Exactly solvable pieces for the SU(4) Heisenberg model on the stacked kagome lattice, J = (1, 1)

SU(4) spins, each with four colours, sit on the infinite stacked kagome lattice (identical layers directly above each other). Its 3D cell has three sites (A1 to A3), and A2(0,1,0) is A2 shifted by (0,1,0) cells. Each cell's nine bonds form two symmetry classes:
class 1, J₁ = 1: A1–A2, A1–A2(0,1,0), A1–A3, A1–A3(−1,1,0), A2–A3, A2–A3(−1,0,0) (in a layer, making sheets)
class 2, J₂ = 1: A1–A1(0,0,1), A2–A2(0,0,1), A3–A3(0,0,1) (between layers, making chains)
H = Σ J Pᵢⱼ counts each bond once, and Pᵢⱼ swaps two sites' colours. Bound the ground-state energy per site, e.

Decimal bounds are rounded outwards (lower ones down, upper ones up). Gaps and percentages come from the printed numbers.

Let pₖ be the mean of ⟨P⟩ over class k. The classes have 2 and 1 bonds per site, so e = 2p₁ + p₂. An operator inequality on a small piece, averaged over its symmetry copies, constrains p₁ and p₂ in any state. Minimizing e under such constraints gives a lower bound. A piece's sites are numbered as listed. The sum C of all swaps within a set equals Σ (column − row) over the boxes of its Young diagram, which has at most four rows, and subsets' diagrams combine by the Littlewood–Richardson rule. Diagrams are given by row lengths, in the order of the C terms.

Single bonds allow −1 ≤ p₁, p₂ ≤ 1, so e ≥ −3, with the optimum p = (−1, −1).

Stars.
(a) On the six-arm star {A1, A2, A3, A1(0,0,1), A1(0,0,−1), A2(0,1,0), A3(−1,1,0)}, P₁₂+P₁₃+P₁₄+P₁₅+P₁₆+P₁₇ = C(1…7) − C(2…7) has minimum −3, at [2³,1] [2³] (C = −6, −3), [3,2,1,1] [3,2,1] (C = −3, 0) and [4,1³] [4,1,1] (C = 0, 3), and next −2. Its bonds 1–2, 1–3, 1–6, 1–7 (class 1) and 1–4, 1–5 (class 2) give 4p₁ + 2p₂ ≥ −3, which the last optimum's −6 violates.
By (a), e = (1/2)(4p₁ + 2p₂) ≥ −3/2, now at p = (−1/4, −1).

Simplices gain nothing, as p = (−1/4, −1) still satisfies the one inequality kept for these pieces: 3p₁ ≥ −3, from equal weights on the triangle {A1, A2, A3}.

Complete multipartite pieces gain nothing, as p = (−1/4, −1) still satisfies the one inequality kept for these pieces: 2p₁ + 2p₂ ≥ −4, from equal weights on the square {A1, A2(0,0,1), A2, A1(0,0,1)} (opposite corners first).

Pieces with weighted inner bonds gain nothing, as p = (−1/4, −1) still satisfies all 6 inequalities kept for these pieces, which aren't listed here.

Trial states give upper bounds.
A group of n sites, antisymmetrized in n colours, has P = −1 inside. Between groups of n and m sites with s colours in common, ⟨P⟩ = s/(nm).
Colour {A1, A2(0,1,0), A3(−1,1,0)} with 1,2,3, {A2, A1(0,−1,0), A3(−1,0,0)} with 2,3,4 and {A3, A2(1,0,0), A1(1,−1,0)} with 1,2,4, and repeat by (1,0,1), (1,−1,−1) and (0,1,−1). Then p₁ = (9 × (−1) + 9 × 2/9)/18 = −7/18 and p₂ = 2/9, so e ≤ −5/9 < −0.5555.
Colour {A1, A3, A1(0,0,−1), A3(0,0,−1)} with 1,2,3,4, {A2, A1(0,−1,0), A2(0,0,−1), A1(0,−1,−1)} with 1,2,3,4 and {A2(0,1,0), A3(0,1,0), A2(0,1,1), A3(0,1,1)} with 1,2,3,4, and repeat by (1,0,1), (1,−2,0) and (0,0,2). Then p₁ = (6 × (−1) + 18 × 1/4)/24 = −1/16 and p₂ = (6 × (−1) + 6 × 1/4)/12 = −3/8, so e ≤ −1/2 = −0.5.
Random colours have e = 3/4, and the first state gains 47/36 on that.

Each row keeps the pieces above it, except in the last column. Gaps run from the exact fractions above to the −5/9 of the first state, relative to that gain.
pieces added | inequalities kept for these pieces (the strongest for each left side) | e ≥ | gap | e ≥ from these and single bonds
single bonds | 4 | −3.0000 | 187% | −3.0000
stars | 6 | −1.5000 | 72% | −1.5000
simplices | 1 | −1.5000 | 72% | −3.0000
complete multipartite pieces | 1 | −1.5000 | 72% | −3.0000
pieces with weighted inner bonds | 6 | −1.5000 | 72% | −3.0000
Of the inequalities kept in all rows together, eleven aren't printed above, as no bound in the table needs them.

So −1.5000 ≤ e ≤ −0.5555. With e ≤ −5/9, single bonds and the lettered inequalities force p₁ ≤ 0.223.

With unweighted pieces alone, the bound depends on the number of colours as follows:
colours | inequalities that decide | e ≥
2 | 4p₁ + 2p₂ ≥ −1 (six-arm star) | −1/2
3 | 4p₁ + 2p₂ ≥ −2 (six-arm star) | −1
4 | 4p₁ + 2p₂ ≥ −3 (six-arm star) | −3/2
5 | 4p₁ + 2p₂ ≥ −4 (six-arm star) | −2
6 | 4p₁ + 2p₂ ≥ −5 (six-arm star) | −5/2
8 | p₁ ≥ −1 (bond); p₂ ≥ −1 (bond) | −3